Two protons and three neutrons in the 0f7/2 shell with J = 0 and J = 2 pairing: bounds on the lowest I = 1/2, T = 1/2 level

Two protons and three neutrons occupy one j = 7/2 orbit, a finite basis of 16 states, as in the simplest model of ⁴⁵Ti on a ⁴⁰Ca core. In MeV,
H = −n₀ − n₂,
where n_J counts the pairs of angular momentum J = 0, …, 7 (isospin 1 for even J, 0 for odd). Bound E, the lowest of the three levels with total spin I = 1/2 and isospin T = 1/2.

Bounds are rounded outwards (lower ones down, upper ones up). Gaps and percentages come from the printed numbers.

⟨H⟩ depends only on the mean n_J ≥ 0, so minimizing it under any conditions that every state obeys bounds E from below. There are 5·4/2 = 10 pairs, so E ≥ 10·(−1) = −10. Written as a sum over pairs, T² fixes Y = n₀ + n₂ + n₄ + n₆ at T(T + 1)/2 + 3·5·3/8 = 6. Likewise I² fixes X = 2 n₁ + 6 n₂ + 12 n₃ + 20 n₄ + 30 n₅ + 42 n₆ + 56 n₇ at I(I + 1) + 5·3·j(j + 1) = 3/4 + 945/4 = 237. These sum rules give −6.00, at n₀ = 23/6, n₂ = 13/6 and n₇ = 4.

The square of the rank-k multipole operator (k = 2, …, 7) can't be negative. Recoupled into pairs, it is G_k = 5 + 2 Σ R_k(J) n_J ≥ 0, with R_k(J) = −8(−1)^J{7/2 7/2 J; 7/2 7/2 k} (a 6j symbol). The isovector one (k ≥ 1) is G′_k = 15 + 2 (Σ_(J even) − 3 Σ_(J odd)) R_k(J) n_J ≥ 0. The SO(5) quasi-spin Casimir gives n₀ = [(5 − v)(17 − v)/4 + t(t + 1) − 3/4]/8 at seniority v and reduced isospin t. State counting allows (v, t) = (3, 1/2) and (5, 1/2), with n₀ = 7/8 and 0, so n₀ ≤ 7/8.

Of these 14 inequalities the minimum violates five. Each step imposes the violated one that raises the bound most. Only the closest runners-up are named, and bounds come from the unrounded minima.
1. G′₁ = 15 − (126 n₀ − 354 n₁ + 102 n₂ − 234 n₃ + 46 n₄ − 18 n₅ − 42 n₆ + 294 n₇)/63 is −14.8 there. Imposing G′₁ ≥ 0 gives E ≥ −5.02, at n₁ ≈ 1.082, n₂ = 321/64, n₆ = 63/64 and n₇ ≈ 2.918. In its place, G₃ (which was −1.2) would give no gain, G₅ (which was −0.27) would give no gain and G₇ (which was −4.7) would give no gain.
Now all 14 hold. The linear program's multipliers give a certificate, in which no term after the first is negative in this sector. Using Σ n_J = 10,
H = −321/64 + (1/6) n₀ + (11/18) n₄ + (7/64) G′₁ − (7/24) (Y − 6) + (1/48) (X − 237) ≥ −321/64.
Leaving out one group at a time, the linear program falls to −6.00 without the G′_k, and can spare seniority, the even-rank G_k or the odd-rank G_k.

Trial states in this sector bound E from above. One of greatest G₂, with n_J ≈ 0.41, 0.57, 1.73, 1.22, 3.04, 0.32, 0.82, 1.89, gives E ≤ −2.13. The best I = 1/2, T = 1/2 vector in 133 determinants (0.1 s), with n_J ≈ 0.04, 0.22, 2.44, 1.03, 3.05, 0.97, 0.47, 1.78, gives E ≤ −2.48. The best vector's excess of 2.54 MeV over −5.02 comes from the certificate's terms (multiplier times value in the unrounded state), led by (11/18)·3.05 for n₄ (73%) and (7/64)·6.10 for G′₁ (26%). The other 1% is rounding and smaller terms.

For O of the form a†a†a† (T1) or a†a†a (T2), the three-body terms of O†O + OO† ≥ 0 cancel, which leaves 37 matrix conditions on the n_J, of size ≤ 8. Another minimum of the linear program violates eight, above all T2 at rank 7/2 and isospin 1/2. That one implies −59 n₀ + 242 n₁ − 38 n₂ + 142 n₃ + 9 n₄ + 28 n₅ + 50 n₆ − 43 n₇ ≥ 0, where step 1 has −5.0, and this cut alone gives −5.00. With all 37, a minimum (uncertified) has n_J ≈ 0.13, 0.64, 4.46, 0.86, 0.00, 0.00, 1.41, 2.49.
conditions | E ≥ | gap | time
sum rules | −6.00 | 296% | <1 ms
linear program | −5.02 | 213% | 2 ms
+ T1 | −5.02 | 213% | 20 ms
+ T2 | −4.60 | 178% | 50 ms
Gaps to the upper bound are shares of the 1.19 MeV of binding below −1.29, the mean energy of all T = 1/2 states. So −4.60 ≤ E ≤ −2.48 MeV, with the lower bound from the T2 row, whose own certificate isn't printed.

Nearby spins have these numbers of levels, two lower bounds and upper bound.
I | levels | linear program | + T1, T2 | E ≤
1/2 | 3 | −5.02 | −4.60 | −2.48
3/2 | 6 | −4.96 | −4.59 | −3.66
5/2 | 8 | −4.85 | −4.55 | −3.94
7/2 | 10 | −4.71 | −4.48 | −3.79
9/2 | 10 | −4.52 | −4.31 | −3.52
11/2 | 10 | −4.29 | −4.08 | −2.91
13/2 | 9 | −4.02 | −3.81 | −2.60
15/2 | 8 | −3.71 | −3.49 | −2.38
The lowest T = 1/2 level lies at or below −3.94. Run on all 14 possible spins, listed or not, the linear program leaves I ≤ 13/2 for it, the least bound among the rest being −3.71 at I = 15/2. Adding T1 and T2 leaves I ≤ 11/2, the least bound among the rest being −3.81 at I = 13/2.